Weighted clusters for the spin-1 bilinear-biquadratic model on a modulated simple cubic lattice, J = (1, 0.6, 0.3), b = 0.5

Spins 1 sit on an infinite simple cubic lattice with a periodic pattern of couplings. Its 3D cell has eight sites (A1 to A8), and A3(0,0,−1) is A3 shifted by (0,0,−1) cells. Each cell's 24 bonds form three symmetry classes:
class 1, J₁ = 1: A1–A3(0,0,−1), A1–A4, A2–A5, A2–A7, A3–A8, A4–A8(0,0,−1), A5–A6, A6–A7 (making squares)
class 2, J₂ = 0.6: A1–A3, A1–A4(0,1,0), A2–A5(0,1,0), A2–A7(0,0,−1), A3–A8(0,1,0), A4–A8, A5–A6(0,0,−1), A6–A7(0,−1,0) (making squares)
class 3, J₃ = 0.3: A1–A2, A1–A6(1,0,0), A2–A8(−1,1,−1), A3–A5(1,0,1), A3–A7, A4–A5, A4–A7(1,−1,0), A6–A8 (making chains)
H = Σ J [Sᵢ·Sⱼ + b (Sᵢ·Sⱼ)²] counts each bond once, with b = 0.5 and ħ = 1. Bound the ground-state energy per site, e.

Bounds are rounded outwards (lower ones down, upper ones up). Unless stated otherwise, gaps and percentages come from the printed numbers.

Let c₁, c₂, c₃ be the means of ⟨S·S⟩ over each class and q₁, q₂, q₃ those of ⟨(S·S)²⟩ over each class. Then e = c₁ + 0.6 c₂ + 0.3 c₃ + 0.5 q₁ + 0.3 q₂ + 0.15 q₃. One bond has S·S = −2, −1, 1 at total spin 0, 1, 2, with levels 0, −0.5, 1.5 in class 1; 0, −0.3, 0.9 in class 2; 0, −0.15, 0.45 in class 3. Term by term, e ≥ −0.5 − 0.3 − 0.15 = −0.9500.

Any state bounds e from above. These repeat a unit along the given cell vectors, perhaps with commuting or disjoint gates on top, so that interval arithmetic can evaluate them on the infinite lattice.
optimized unit | repeated by | e ≤
eight unentangled spins | (1,0,0) (0,1,0) (0,0,1) | 10⁻⁶
two 8-site clusters | (1,0,0) (1,−1,2) (0,1,0) | −0.1049
two 8-site clusters joined by four 3-site and two 2-site gates | (1,0,0) (1,−1,1) (0,1,1) | −0.1287

For Anderson's cluster bound, spread one cell's total couplings, 8 for c₁, 4.8 for c₂, 2.4 for c₃, 4 for q₁, 2.4 for q₂ and 1.2 for q₃, over the matching terms in a cluster, to make an operator W. Averaged over its symmetry copies, ⟨W⟩ = 8e in the ground state, so e ≥ λ/8 for its lowest eigenvalue λ. The weights can be tuned, and other terms added with weights that cancel over equivalent places, since neither changes that average. These are five of 31 clusters tried with tuned weights, each the best trade-off of bound and simplicity in its size range, except IV, picked as a weaker contrast:
I, a square with one of its 16 neighbours: A1, A3, A8, A4, A2(1,−1,1)
II, a square with two of its 16 neighbours: A1, A2, A7, A3, A4, A8
III, a class-2 bond with six of its ten neighbours: A1, A3, A2, A7, A4, A8, A1(0,0,1), A3(0,0,−1)
IV, a square with four of its 16 neighbours: A1, A2, A5(0,1,0), A4(0,1,0), A7, A3(0,0,−1), A6(0,1,0), A8(0,1,−1)
V, a class-2 bond with eight of its ten neighbours: A1, A3, A2, A7, A4, A8, A4(0,1,0), A8(0,1,0), A1(0,0,1), A3(0,0,−1)

The table has certified lower bounds on e, with the number of free weights in brackets. The gap is from a row's best bound to the best trial state's energy, relative to 1.3954, that state's depth below the infinite-temperature energy 19/15.
cluster | sites | bonds by class | equal weights | tuned weights | added pair terms | added four-site terms | gap | seconds
I | 5 | 2+2+1 | −0.4882 | −0.4391 (4) | −0.4355 (6) | none free | 22% | 0.1
II | 6 | 3+2+2 | −0.4327 | −0.4063 (4) | none free | none free | 20% | 0.2
III | 8 | 5+2+2 | −0.3337 | −0.2929 (6) | −0.2895 (8) | none free | 12% | 1
IV | 8 | 4+4+2 | −0.4609 | −0.4102 (2) | none free | none free | 20% | 0.5
V | 10 | 5+5+2 | −0.2980 | −0.2426 (10) | −0.2359 (18) | not run | 7.7% | 30
On V, tuned weights close 33% of the gap from −0.2980 and added pair terms 4.0%. The 6 sites of II beat the 8 of IV by 0.0039.

Number the sites of V from 1 to 10. Each row's terms share its weight evenly.
for | terms | equal weight | mean in a ground state of that W | tuned weight
c₁ | 1–5, 2–6 | 3.2 | −1.190 | 3.83
c₁ | 1–10, 2–9 | 3.2 | −1.177 | 3.77
c₁ | 3–4 | 1.6 | −1.372 | 0.4
c₂ | 1–2 | 0.96 | −0.792 | 2.33
c₂ | 1–7, 2–8 | 1.92 | −1.013 | 2.15
c₂ | 5–6 | 0.96 | −1.423 | 0.24
c₂ | 7–8 | 0.96 | −1.384 | 0.08
c₃ | 1–3, 2–4 | 2.4 | −1.087 | 2.4
q₁ | 1–5, 2–6 | 1.6 | 1.983 | 1.87
q₁ | 1–10, 2–9 | 1.6 | 1.976 | 1.83
q₁ | 3–4 | 0.8 | 2.192 | 0.3
q₂ | 1–2 | 0.48 | 1.796 | 1.03
q₂ | 1–7, 2–8 | 0.96 | 1.931 | 1.01
q₂ | 5–6 | 0.48 | 2.364 | 0.24
q₂ | 7–8 | 0.48 | 2.263 | 0.12
q₃ | 1–3, 2–4 | 1.2 | 1.974 | 1.2
Equal weights let c₂ be −1.423 on 5–6 but −0.792 on the equivalent 1–2. Tuning gives these two terms the weights 0.24 and 2.3, and both means become −1.091 in a mixture of the tuned W's lowest states. For total Sᶻ = 0, 1, 2, 3, 4, W's lowest levels are −1.9401, −1.9216, −1.8775, −1.7926, −1.6315, and no other sector goes below the least of them. With these rounded weights, interval Cholesky factorization proves W ≥ −1.9402, so e ≥ −0.2426.

That optimum still tells apart operators that the lattice makes equivalent. Added terms equalize the sets (a), (b) and (c) in turn, each the best of up to four tried, using three of the eight further free weights.
set | added terms | mean just before its turn | weight
(a) | (S·S)² on 1–6, 2–5 | 1.055 | 0.766
(a) | (S·S)² on 7–10, 8–9 | 1.021 | −0.766
(b) | S·S on 1–4, 2–3 | 0.923 | −0.325
(b) | S·S on 3–10, 4–9 | 0.954 | 0.325
(c) | (S·S)² on 1–9, 2–10 | 1.043 | 0.646
(c) | (S·S)² on 5–7, 6–8 | 1.023 | −0.646
The 16 earlier weights are now 3.98, 3.634, 0.386, 2.455, 2.029, 0.321, −0.005, 2.4, 1.983, 1.74, 0.277, 1.161, 0.9, 0.301, 0.038, 1.2. With this rounding, W ≥ −1.8983, so e ≥ −0.2373, a gain of 0.0053. With unrounded weights, the three steps bring 64%, 18% and 18% of the gain. The table's −0.2359 comes from a separate certificate, with all 18 free weights tuned to seven decimals.

The best lower bound is the table's entry for V with added pair terms, whose certificate isn't printed. So −0.2359 ≤ e ≤ −0.1287, which is 0.1287 to 0.2359 below the unentangled state's 0.
uncertified mean | optimum of cluster V | best trial state | difference × coefficient in e
c₁ | −1.2157 | −1.1790 | 0.0367
c₂ | −1.0872 | −1.0133 | 0.0443
c₃ | −1.0975 | −0.8563 | 0.0724
q₁ | 2.0995 | 2.0834 | −0.0081
q₂ | 2.0234 | 1.9750 | −0.0145
q₃ | 2.0312 | 1.8730 | −0.0237
The last column adds up to 0.1071, which differs from cluster V's gap of 0.1072 owing to rounding.

Retuning cluster III, without added terms, at other values of b gives these bounds, beside some of its uncertified means:
b | e ≥ | q₁ | q₂ | q₃
−0.1 | −2.8306 | 2.32 | 2.42 | 2.14
0.1 | −1.9569 | 2.27 | 2.35 | 2.11
0.3 | −1.1067 | 2.20 | 2.25 | 2.07
0.7 | 0.2969 | 1.14 | 1.36 | 1.37
0.9 | 0.7505 | 1.08 | 1.23 | 1.25
1.3 | 1.5947 | 1.03 | 1.13 | 1.14
Used as a trial state at another b, the original ground state has energy e + (q₁ + 0.6 q₂ + 0.3 q₃)(b − 0.5), which can't be below that row's bound. Since e ≤ −0.1287, b = 0.9 gives q₁ + 0.6 q₂ + 0.3 q₃ ≥ (0.7505 + 0.1287)/0.4 ≥ 2.198 and b = −0.1 gives q₁ + 0.6 q₂ + 0.3 q₃ ≤ (−2.8306 + 0.1287)/(−0.6) ≤ 4.504.